Freezing one spin at a time: a lower bound for a 12-site piece of the triangular lattice in the Hubbard model

The sites, with one orbital each, lie on a triangular grid:

   1   2   3   4
 5   6       7   8
   9  10  11  12

The 20 nearest-neighbour bonds are 1–2–3–4, 5–6, 7–8, 9–10–11–12, 1–5, 1–6, 2–6, 3–7, 4–7, 4–8, 5–9, 6–9, 6–10, 7–11, 7–12 and 8–12. The Hamiltonian is H = −t Σ hᵢⱼ + U Σ nᵢ↑nᵢ↓, where hᵢⱼ = Σσ (c†ᵢσ cⱼσ + h.c.) hops along a bond. Here t = −1 and U = 6, so energies are in units of |t|.

We bound E₀, the lowest energy of this finite lattice model with 10 electrons, from below using only 12×12 matrices.

Bounds are rounded outwards (lower ones down, upper ones up), unless marked “about”. Gaps and percentages come from the printed numbers.

The one-electron levels are −2.252, −1.618 (twice), −1.545, −1.449, −0.618, −0.280, 0.618 (twice), 1.618, 3.077 and 3.449, so 10 free electrons close a shell below a gap of 0.831. Minimizing the one-body part and the interaction separately gives about −16.96. From above, the best determinant found, which breaks spin symmetry with |n↑ − n↓| up to 0.84, gives −7.911 and a Lanczos vector of spin 0 over 627,264 determinants gives E₀ ≤ −9.533, a correlation energy of 1.622.

Every multiplet has a state with five electrons of each spin. Write H = H↑ + H↓, where H↑ has the up spins' one-body terms and half of the interaction. The down electrons don't move in H↑ (a Falicov–Kimball model), so its minimum is found by freezing them on five sites, raising those by 3, and filling the lowest five levels. H↓ has the same minimum. There are 792 patterns, in 208 symmetry classes, and all were bounded in interval arithmetic in 0.01 s. These are the lowest eight and the highest two. A bond is cut if just one of its ends holds a frozen electron.

frozen on | equivalent patterns | bonds cut | moving electrons there | energy ≥
{3, 4, 5, 9, 10} | 4 | 9 | 0.30 | −5.7823
{2, 3, 4, 8, 10} | 4 | 9 | 0.29 | −5.7354
{1, 2, 3, 4, 10} | 4 | 9 | 0.29 | −5.7164
{1, 2, 4, 5, 8} | 4 | 9 | 0.36 | −5.7065
{2, 4, 8, 9, 10} | 4 | 11 | 0.39 | −5.7036
{2, 3, 4, 9, 10} | 4 | 9 | 0.29 | −5.7033
{1, 2, 4, 8, 10} | 4 | 11 | 0.39 | −5.6927
{1, 2, 3, 10, 11} | 4 | 9 | 0.31 | −5.6811
{1, 2, 3, 6, 7} | 4 | 9 | 0.47 | −4.3894
{2, 3, 6, 7, 10} | 4 | 11 | 0.56 | −4.2873

With {3, 4, 5, 9, 10} frozen, the filled levels are −1.750, −1.369, −1.210, −1.136 and −0.318, and the next is 0.997. Before rounding, the filled levels add up to the table's first energy, so E₀ ≥ 2×(−5.7823) = −11.5646. That closes 73% of the distance from −16.96 to the upper bound and leaves 125% of the correlation energy.

Nothing yet makes the frozen and the moving electrons share one density, as the two spins do at Sᶻ = 0 in any multiplet. Adding Σ wᵢ(nᵢ↑ − nᵢ↓) to H↑ and subtracting it from H↓ leaves H unchanged, and keeps the halves mirror images. A moving electron now pays wᵢ and a frozen one −wᵢ. The table gives mean densities per spin and site for the pattern above, each rounded on its own, and tuned values of w, with w₁ = 0.

equivalent sites | frozen | moving | trial state | w
1, 4, 9, 12 | 1/2 | 0.34 | 0.40 | 0
2, 3, 10, 11 | 1/2 | 0.36 | 0.42 | 0.02
5, 8 | 1/2 | 0.40 | 0.40 | −0.01
6, 7 | 0 | 0.69 | 0.44 | 0.27

lowest patterns now | bonds cut | filled levels' sum ≥ | Σw over the pattern | energy ≥
{2, 5, 6, 8, 10} | 11 | −5.1415 | 0.29 | −5.4315
{2, 5, 6, 8, 9} | 9 | −5.1575 | 0.27 | −5.4275
{3, 4, 5, 9, 10} | 9 | −5.3958 | 0.03 | −5.4258
{2, 3, 5, 6, 9} | 7 | −5.1171 | 0.3 | −5.4171
{1, 2, 6, 9, 10} | 5 | −5.1071 | 0.31 | −5.4171
{1, 3, 5, 6, 10} | 9 | −5.1165 | 0.3 | −5.4165

So E₀ ≥ 2×(−5.4315) = −10.8630, and the gap shrinks by 35%, to 82% of the correlation energy. For other U and electron numbers N the same steps give:

U | N | a lowest pattern at w = 0 | bonds cut | E₀ ≥ | with tuned w | E₀ ≤ (determinant)
−4 | 10 | {1, 4, 6, 7, 9} | 13 | −29.445 | −29.141 | −26.861
0.5 | 10 | {1, 2, 5, 8, 10} | 11 | −16.094 | −15.945 | −15.874
2 | 10 | {1, 2, 5, 8, 10} | 11 | −14.068 | −13.612 | −12.643
4 | 10 | {2, 4, 8, 9, 10} | 11 | −12.398 | −11.819 | −9.219
8 | 10 | {3, 4, 5, 9, 10} | 9 | −11.092 | −10.356 | −7.274
16 | 10 | {1, 2, 3, 4, 5} | 7 | −10.268 | −9.654 | −6.578
6 | 4 | {4, 9} | 6 | −7.664 | −7.442 | −7.032
6 | 6 | {1, 5, 9} | 5 | −10.425 | −10.271 | −9.152
6 | 8 | {1, 2, 5, 9} | 6 | −12.105 | −11.780 | −9.255
6 | 12 | {2, 3, 5, 8, 10, 11} | 14 | −8.599 | −7.948 | −5.088
6 | 14 | {1, 3, 6, 7, 8, 9, 11} | 15 | −0.204 | −0.091 | 2.738
6 | 16 | {1, 2, 4, 6, 7, 9, 10, 11} | 10 | 9.963 | 10.244 | 13.015